Barta's bound for the XXZ model on an open chain of 12

For 12 spins 1/2, H = Σ (SᵢˣSⱼˣ + SᵢʸSⱼʸ + 0.5 SᵢᶻSⱼᶻ) over 11 bonds: 1–2, 2–3, 3–4, 4–5, 5–6, 6–7, 7–8, 8–9, 9–10, 10–11, 11–12. Bound the lowest energy E with total Sᶻ = 0, and the step from E to the lowest energy with Sᶻ = 1.

Bounds are rounded outwards (lower ones down, upper ones up) unless marked “about”, and the stars' minima are rounded down. Errors and the step's range come from the printed bounds.

Rotating the sublattice {1,3,5,7,9,11} by π about z (Marshall) makes every exchange element −1/2, so E ≥ min Hψ/ψ for any ψ > 0 on the 924 configurations with 6 spins down. If a counts antiparallel bonds, ψ = 1 has Hψ/ψ = 1.375 − 0.75a. As a is at most 11 and averages 11×2×6×6/(12×11) = 6, −6.875 ≤ E ≤ −3.125.

Take ψ = tᵃ with t = 1.3. Exchanging an antiparallel bond's spins adds −½t^(the change in a) to the diagonal energy. The worst configuration at each a:
a | configurations | down spins of the worst | Hψ/ψ
11 | 2 | {1,3,5,7,9,11} | −1.375 − ½(2t⁻¹ + 9t⁻²) ≥ −4.807
10 | 10 | {2,3,5,7,9,11} | −1.125 − ½(t + 1 + t⁻¹ + 7t⁻²) ≥ −4.731
9 | 50 | {1,4,5,7,9,11} | −0.875 − ½(t² + t + 1 + t⁻¹ + 5t⁻²) ≥ −4.734
8 | 100 | {2,3,6,7,9,11} | −0.625 − ½(2t² + t + 1 + t⁻¹ + 3t⁻²) ≥ −4.738
7 | 200 | {1,4,5,8,9,11} | −0.375 − ½(3t² + t + 1 + t⁻¹ + t⁻²) ≥ −4.741
6 | 200 | {2,3,6,7,10,11} | −0.125 − ½(4t² + 2t) ≥ −4.805
5 | 200 | {1,2,5,6,9,10} | 0.125 − ½(5t²) ≥ −4.100
4 | 100 | {3,4,5,6,9,10} | 0.375 − ½(4t²) ≥ −3.005
3 | 50 | {1,2,3,4,7,8} | 0.625 − ½(3t²) ≥ −1.910
2 | 10 | {3…8} | 0.875 − ½(2t²) ≥ −0.815
1 | 2 | {1…6} | 1.125 − ½(t²) ≥ 0.280
So E ≥ −4.807. Raising t worsens the row a = 6, and lowering it a = 11. Numerically, those values of a hold 5.7% and 6.4% of the true state's weight.

For comparison, a star of d bonds with Sᶻ = m has its lowest level at −Δ/4 − ½√((d+1)²/4 + (Δ² − 1)m²) if |m| ≤ (d − 1)/2, where Δ = 0.5 is the zz coupling. Its polarized states, at Δd/4, lie higher. H is the sum of the stars of 1 and 2 bonds around {1,3,5,7,9,11}, with the minima −0.125 − 2/4 and −0.125 − ½√(1.5² − 0.75×0.5²), so E ≥ −0.625 − 5×0.844 = −4.845.

The eigenvector certifies −4.33815 ≤ E ≤ −4.33814. Barta's and Rayleigh's bounds, each optimized, with parameters counted after symmetry and errors relative to that upper end:
  tᵃ (1 parameter): −4.807 (11%) and −4.109 (5.3%)
  a factor per bond (6 parameters): −4.680 (7.9%) and −4.193 (3.3%)
  + pairs at distance 2 (11 parameters): −4.673 (7.7%) and −4.274 (1.5%)
  + all pairs (30 parameters, 0.2 s): −4.356 (0.41%) and −4.33810 (<0.001%)
Rayleigh's best t is about 1.580, and at its unrounded value Barta's bound is about −6.7.

With 5 spins down, such functions give [−4.159, −4.1411]. So by them alone the step lies between −4.159 + 4.3381 = 0.1791 and −4.1411 + 4.356 = 0.2149. That sector's eigenvector certifies [−4.14119, −4.14118], and the two eigenvectors narrow the difference to [0.19695, 0.19697].